Enclosing the natural occupation numbers of pyrylium

Pyrylium, C₅H₅O⁺, is the planar ring O–CH–CH–CH–CH–CH, numbered 1 to 6 in that order. The ring atoms lie on a circle in the yz plane, with z pointing from its centre to O1 and numbers increasing from +z towards +y, and outside bonds are radial. Its bonds, and their symmetric copies, are O1–C2 = 1.32, C2–C3 = 1.38, C3–C4 = 1.40 and C–H = 1.09 Å. Ĥ is the Coulomb Hamiltonian of 6 π electrons (36 more are frozen) in 6 orbitals: π₁² π₂² π₃² of Hartree–Fock (RHF) in cc-pVDZ, and the 3 virtual π combinations closest to the STO-3G space. Its rounded integrals define a finite-basis problem, not the continuum one. Energies are in mEh, with totals counted from E(RHF) = −266.866 Eh. The Fock levels are π₁ −881 (66% on O1), π₂ −646 (35% on C4), π₃ −579 (26% each on C2 and C6), π₄ −86 (37% on C4), π₅ 7 (26% each on C3 and C5) and π₆ 197 (27% on C4). Percentages are uncertified weights of orbitals on atoms and, below, of vectors in excitations i → a of the RHF determinant (only the largest are listed).

ψ is the lowest of 95 ¹A₁ states (in C₂v), and n₁ ≥ … ≥ n₆ are the eigenvalues of its spin-summed one-electron density matrix. Given sharp floors L under its energy and β under the next level, bound them from the energies E and occupations of trial states φ: configuration interaction truncated by excitation rank. Bounds are rounded outwards. Widths are taken from the printed bounds; other table entries, intermediate steps and diagnostics use unrounded values.

As an exception, sums of occupations come from their rounded bounds. The margin (±) from Weyl's inequality is rounded up.

The second ¹A₁ level (61% π₂ → π₄), rounded down, is β = 240. A verified Cholesky factorization of Ĥ − β plus a rank-one term proves that only ψ lies below it (this step needs the whole matrix, and is not timed below). A converged Temple bound gives L ≈ −59.834. By Eckart, the angle between φ and ψ has sin²θ ≤ (E − L)/(β − L). Half of any orbital's occupation is a probability, sin²α, and no measurement separates two states by more than their angle, so α moves by at most θ. By min–max this holds for each n_k.

CISD lies 2.8696 above L, so θ ≤ arcsin √(2.8696/299.834) ≈ 0.09799. Its n₄ = 0.0537 has α = 0.1646, so ψ's lies between 2 sin²(0.1646 − θ) and 2 sin²(0.1646 + θ), in [0.008, 0.135]. Its n₃ = 1.9368 has α = 1.3921, so ψ's lies between 2 sin²(1.3921 − θ) and 2 sin²(1.3921 + θ), in [1.850, 1.988]. Weyl's inequality with the trace distance gives only n₄ = 0.0537 ± 0.196, which does not even prove it positive. The last column divides by the uncertified true n₄ = 0.0616.
φ | dimension | ms to find φ | E − L | θ ≤ | true θ (uncertified) | n₃ of φ | of ψ | n₄ of φ | of ψ | width/n₄
RHF | 1 | <0.1 | 59.8 | 0.464 | 0.28 | 2 | [1.600, 2] | 0 | [0, 0.400] | 6.5
CISD | 31 | 0.9 | 2.87 | 0.0980 | 0.048 | 1.9368 | [1.850, 1.988] | 0.0537 | [0.008, 0.135] | 2.1
CISDT | 64 | 1 | 1.90 | 0.0798 | 0.036 | 1.9346 | [1.866, 1.980] | 0.0559 | [0.015, 0.121] | 1.7
CISDTQ | 89 | 0.9 | 0.0201 | 0.00819 | 0.0029 | 1.9287 | [1.922, 1.935] | 0.0615 | [0.055, 0.068] | 0.21
CISDTQ5 | 94 | 1 | 0.0117 | 0.00624 | 0.0020 | 1.9286 | [1.9239, 1.9333] | 0.0615 | [0.0572, 0.0660] | 0.14

With CISDTQ5's θ ≤ 0.00624:
occupation | φ's natural orbital | in φ | α | in ψ
n₁ | 100% π₁ | 1.9765 | 1.4623 | [1.9737, 1.9792]
n₂ | 100% π₂ | 1.9475 | 1.4080 | [1.9434, 1.9514]
n₃ | 100% π₃ | 1.9286 | 1.3808 | [1.9239, 1.9333]
n₄ | 100% π₅ | 0.0615 | 0.1763 | [0.0572, 0.0660]
n₅ | 100% π₄ | 0.0581 | 0.1712 | [0.0539, 0.0624]
n₆ | 100% π₆ | 0.0278 | 0.1181 | [0.0249, 0.0308]

The weak occupations, from n₄ on, add up to [0.136, 0.160], while 6 less the others gives [0.136, 0.159]. Between 0.02 and 1.98, a common rule for choosing active orbitals, lie n₁ to n₆, and provably no others. Lowering L by 0.1 would widen n₄ to [0.048, 0.076], by 1 to [0.027, 0.108] and by 10 to [0, 0.245].